Handy–Bessis bounds for the potential x⁴ + 6x² + 2x on x > 0

A particle is held in x > 0 by a hard wall, where ψ = 0. It has H = ½p² + V, with V = x⁴ + 6x² + 2x and ħ = m = 1. Bound the lowest level, E₀.

Bounds, including derived ones, are rounded outwards (lower ones down, upper ones up). Widths come from the printed numbers.

The lowest state has no node, so μₜ = ∫xᵗψ dx are the moments of a positive measure. For a test function h, (H − E)h = R with
  R = −0.5h″ + (x⁴ + 6x² + 2x − E)h.
At E = E₀, ∫Rψ dx = −σh(0), where σ = 0.5|ψ′| at x = 0. Taking h = xᵗ gives
  μₜ₊₄ + 6μₜ₊₂ + 2μₜ₊₁ − Eμₜ − 0.5t(t − 1)μₜ₋₂ + σδₜ₀ = 0
With μ₀ = 1, in terms of E, μ₁, μ₂, μ₃ and μ₄,
  σ = E − 2μ₁ − 6μ₂ − μ₄
  μ₅ = Eμ₁ − 2μ₂ − 6μ₃
  μ₆ = 1 + Eμ₂ − 2μ₃ − 6μ₄
  μ₇ = 3μ₁ − 6Eμ₁ + 12μ₂ + 36μ₃ + Eμ₃ − 2μ₄

Their Hankel matrix must be positive, also when weighted by x. For instance,
  μ₃μ₅ − μ₄² = Eμ₁μ₃ − 2μ₂μ₃ − 6μ₃² − μ₄² ≥ 0
  μ₄μ₆ − μ₅² = μ₄ − E²μ₁² + 4Eμ₁μ₂ + 12Eμ₁μ₃ − 4μ₂² − 24μ₂μ₃ + Eμ₂μ₄ − 36μ₃² − 2μ₃μ₄ − 6μ₄² ≥ 0
Where that fails, some h has R > 0 and is not negative at a wall, which the integral above forbids at E₀. At E = 5,
  h = x⁴ + 10x³ − 30x² + 22x + 0.3
  h″ = 12x² + 60x − 60
  R = x⁸ + 10x⁷ − 24x⁶ + 84x⁵ − 164.7x⁴ + 22x³ + 189.8x² − 139.4x + 28.5
R is positive for x > 0, with minimum 0.85 at x ≈ 0.450. As h > 0 too, the local energy E + R/h exceeds E, and E₀ > 5 (Barta).
At E = 7.4,
  h = x⁶ + 200x⁵ − 740x⁴ + 820x³ − 100x² − 197x + 0.4
  h″ = 30x⁴ + 4000x³ − 8880x² + 4920x − 200
  R = x¹⁰ + 200x⁹ − 734x⁸ + 2022x⁷ − 4147.4x⁶ + 1763x⁵ + 6501.4x⁴ − 9450x³ + 4788.4x² − 1001.4x + 97.04
R is positive for x > 0, with minimum 1.5 at x ≈ 0.745. Here h(0) = 0.4, and h changes sign at x ≈ 0.00203 and 1.16. Kept only where h < 0, so that hR < 0, the test function is a trial state of energy below E, so E₀ < 7.4.
The table has the best bounds found as more moments are used, each with an exactly checked h. Diagonalization guides the search for E. The interval's width is relative to the first excitation energy, E₁ − E₀ ≈ 8.45.

moments up to | matrix size | E₀ | width | seconds
x⁴ | 3 | ≥ −0.1 | — | 0.02
x⁶ | 4 | ≥ −0.1 | — | 0.03
x⁸ | 5 | ≥ 5.5 | — | 0.04
x¹⁰ | 6 | [6.32, 7.2] | 0.10 | 0.04
x¹² | 7 | [6.44, 6.634] | 0.023 | 0.05
x¹⁴ | 8 | [6.598, 6.631] | 0.0039 | 0.06
x¹⁶ | 9 | [6.6043, 6.6074] | 3.7×10⁻⁴ | 0.08
x²⁰ | 11 | [6.606251, 6.606304] | 6.3×10⁻⁶ | 0.1
x²⁴ | 13 | [6.60625636, 6.6062571] | 8.8×10⁻⁸ | 0.2

With moments up to x¹⁰: without the matrix weighted by x, only E₀ ≥ 1.0 is found. Any positive factor may multiply both the measure and the test function, which changes the recursion. With moments up to x¹⁰, and factors scaled to the diagonalized state's size:

factor | E₀ | width
exp(−x) | [6.11, 6.80] | 0.082
exp(−3x) | [6.51, 6.98] | 0.056
exp(−7x) | [6.43, 7.02] | 0.070
exp(−x²) | [6.54, 6.616] | 0.0090
exp(−2x²) | [6.6054, 6.615] | 0.0011
exp(−5x²) | [−310.2, 7.5] | 38

With the factor exp(−2x²),
  R = −0.5h″ + 4xh′ + (x⁴ − 2x² + 2x + 2 − E)h
  μₜ₊₄ − 2μₜ₊₂ + 2μₜ₊₁ + [2(2t + 1) − E]μₜ − 0.5t(t − 1)μₜ₋₂ + σδₜ₀ = 0
At E = 6.56,
  h = x⁴ − 10x³ − 40x² + 730x + 0.3
  h′ = 4x³ − 30x² − 80x + 730
  h″ = 12x² − 60x − 80
  R = x⁸ − 10x⁷ − 42x⁶ + 752x⁵ + 71.74x⁴ − 1614.4x³ + 1315.8x² − 378.2x + 38.632
R is positive for x > 0, with minimum 1.8 at x ≈ 0.646. Also h > 0, so E₀ > 6.56.
At E = 6.7,
  h = x⁴ + x³ − 0.3x² − 19x + 0.005
  h′ = 4x³ + 3x² − 0.6x − 19
  h″ = 12x² + 6x − 0.6
  R = x⁸ + x⁷ − 2.3x⁶ − 19x⁵ + 13.905x⁴ + 44.7x³ − 45x² + 10.31x + 0.2765
R is positive for x > 0, with minimum 0.018 at x ≈ 0.511. Here h(0) = 0.005, and h changes sign at x ≈ 2.63×10⁻⁴ and 2.41, so E₀ < 6.7.

moments up to | E₀ with this factor | width | seconds
x⁴ | ≥ 1.9 | — | 0.02
x⁶ | ≥ 1.9 | — | 0.3
x⁸ | [6.572, 6.69] | 0.014 | 0.05
x¹⁰ | [6.6054, 6.615] | 0.0011 | 0.06
x¹² | [6.60619, 6.6069] | 8.4×10⁻⁵ | 0.05
x¹⁴ | [6.606251, 6.606266] | 1.8×10⁻⁶ | 0.05
x¹⁶ | [6.60625630, 6.6062577] | 1.7×10⁻⁷ | 0.1

Together, these bounds put E₀ in [6.60625636, 6.6062571].

Let E* be the lowest level for V = x⁴ + 6x² + x. With test functions exp(−2x²) h,
  R = −0.5h″ + 4xh′ + (x⁴ − 2x² + x + 2 − E)h
  μₜ₊₄ − 2μₜ₊₂ + μₜ₊₁ + [2(2t + 1) − E]μₜ − 0.5t(t − 1)μₜ₋₂ + σδₜ₀ = 0
  σ = −2 + E − μ₁ + 2μ₂ − μ₄
  μ₅ = −6μ₁ + Eμ₁ − μ₂ + 2μ₃
  μ₆ = 1 − 10μ₂ + Eμ₂ − μ₃ + 2μ₄
At E = 5.97,
  h = x⁴ + 100x³ − 40x² + 1500x + 1
  h′ = 4x³ + 300x² − 80x + 1500
  h″ = 12x² + 600x − 80
  R = x⁸ + 100x⁷ − 42x⁶ + 1301x⁵ + 193.03x⁴ − 2237x³ + 1330.8x² − 254x + 36.03
R is positive for x > 0, with minimum 5.7 at x ≈ 0.632. Also h > 0, so E* > 5.97.
At E = 6.15,
  h = x⁴ − x³ − 0.2x² − 8x + 0.01
  h′ = 4x³ − 3x² − 0.4x − 8
  h″ = 12x² − 6x − 0.4
  R = x⁸ − x⁷ − 2.2x⁶ − 5x⁵ + 11.26x⁴ + 7.95x³ − 14.79x² + 4.21x + 0.1585
R is positive for x > 0, with minimum 0.029 at x ≈ 0.575. Here h(0) = 0.01, and h changes sign at x ≈ 0.00125 and 2.43, so E* < 6.15.
Moments up to x¹⁶ put E* in [6.0477026, 6.0477039], and E* − E₀ in [−0.55855450, −0.55855246].